Rotating before bounding: the Majorana–Hubbard model on a triangle with three tails

The γᵢ are Hermitian, with γᵢγⱼ + γⱼγᵢ = 2δᵢⱼ, and act on 8 states, of both fermion parities. A string is a Hermitian product such as iγ₁γ₂, and squares to 1. Enclose the lowest eigenvalue E₀ of
  H = 3iγ₁γ₂ + 3iγ₁γ₃ + iγ₁γ₄ + 3iγ₂γ₃ + iγ₂γ₅ + iγ₃γ₆ + 3γ₁γ₂γ₃γ₆ − γ₁γ₂γ₄γ₅ − γ₁γ₃γ₄γ₆

Bounds, including intermediate ones, are rounded outwards (lower ones down, upper ones up). Percentages come from the rounded numbers as printed.

A sum Σ aP of mutually anticommuting strings squares to Σ a², so it is at least −√(Σ a²). Splitting the terms into such groups,
  3iγ₁γ₂ + 3iγ₁γ₃ + 3iγ₂γ₃ ≥ −√(9 + 9 + 9) = −3√3
  3γ₁γ₂γ₃γ₆ − γ₁γ₃γ₄γ₆ ≥ −√(9 + 1) = −√10
  iγ₁γ₄ + iγ₂γ₅ − γ₁γ₂γ₄γ₅ + iγ₃γ₆ ≥ −4 (term by term)
and E₀ ≥ −4 − 3√3 − √10 ≥ −12.3585.

A unitary U = exp(iθG/2) keeps the spectrum but changes this bound, so G and θ can be chosen to improve it. A string P that anticommutes with G becomes U†PU = cP + i·sPG, where c = cos θ and s = sin θ. G = γ₂γ₃γ₄γ₆ with c = 0.96, s = −0.28 sends
  3iγ₁γ₂ → (72i/25)γ₁γ₂ + 0.84γ₁γ₃γ₄γ₆, 3iγ₁γ₃ → (72i/25)γ₁γ₃ − 0.84γ₁γ₂γ₄γ₆, iγ₁γ₄ → (24i/25)γ₁γ₄ + 0.28γ₁γ₂γ₃γ₆, iγ₂γ₅ → (24i/25)γ₂γ₅ − 0.28γ₃γ₄γ₅γ₆, 3γ₁γ₂γ₃γ₆ → 2.88γ₁γ₂γ₃γ₆ − (21i/25)γ₁γ₄, −γ₁γ₃γ₄γ₆ → −0.96γ₁γ₃γ₄γ₆ + (7i/25)γ₁γ₂
and gives H′ = (79i/25)γ₁γ₂ − 0.12γ₁γ₃γ₄γ₆ + (72i/25)γ₁γ₃ − 0.84γ₁γ₂γ₄γ₆ + (3i/25)γ₁γ₄ + 3.16γ₁γ₂γ₃γ₆ + 3iγ₂γ₃ + (24i/25)γ₂γ₅ − 0.28γ₃γ₄γ₅γ₆ + iγ₃γ₆ − γ₁γ₂γ₄γ₅.

Grouping again,
  (79i/25)γ₁γ₂ + (72i/25)γ₁γ₃ + 3iγ₂γ₃ ≥ −5.224
  (3i/25)γ₁γ₄ ≥ −0.12
  (24i/25)γ₂γ₅ + 3.16γ₁γ₂γ₃γ₆ − 0.84γ₁γ₂γ₄γ₆ ≥ −3.408
  −γ₁γ₂γ₄γ₅ ≥ −1
  iγ₃γ₆ ≥ −1
  −0.12γ₁γ₃γ₄γ₆ − 0.28γ₃γ₄γ₅γ₆ ≥ −0.305
so E₀ ≥ −11.057.

For an upper bound, use the original H and start from the state with iγ₁γ₂ = iγ₃γ₆ = −1, iγ₄γ₅ = 1. Apply U in turn for
  G = iγ₂γ₃, c₁ = 15/17, s₁ = 8/17
  G = γ₁γ₃γ₄γ₅, c₂ = 15/17, s₂ = 8/17
  G = iγ₂γ₄, c₃ = 12/13, s₃ = 5/13
Only products of the fixed strings have nonzero means in the starting state, so ⟨iγ₁γ₂⟩ = −c₁c₂c₃ = −2700/3757, ⟨iγ₁γ₃⟩ = −s₁ = −8/17, ⟨iγ₁γ₄⟩ = −c₁c₂s₃ = −1125/3757, ⟨iγ₂γ₃⟩ = −c₁s₂c₃ = −1440/3757, ⟨iγ₂γ₅⟩ = −s₃ = −5/13, ⟨iγ₃γ₆⟩ = −c₁c₂ = −225/289, ⟨γ₁γ₂γ₃γ₆⟩ = −c₃ = −12/13, ⟨γ₁γ₂γ₄γ₅⟩ = c₁c₂ = 225/289, ⟨γ₁γ₃γ₄γ₆⟩ = s₃ = 5/13. This gives ⟨H⟩ = 3·(−2700/3757) + 3·(−8/17) − 1125/3757 + 3·(−1440/3757) − 5/13 − 225/289 + 3·(−12/13) − 225/289 − 5/13 ≤ −10.1125.

Hence −11.057 ≤ E₀ ≤ −10.1125, a gap of 9.3% of the trial energy's depth below the spectrum's mean (at 0). Numerically (uncertified) E₀ ≈ −10.1953, so the lower bound has 91% of the slack.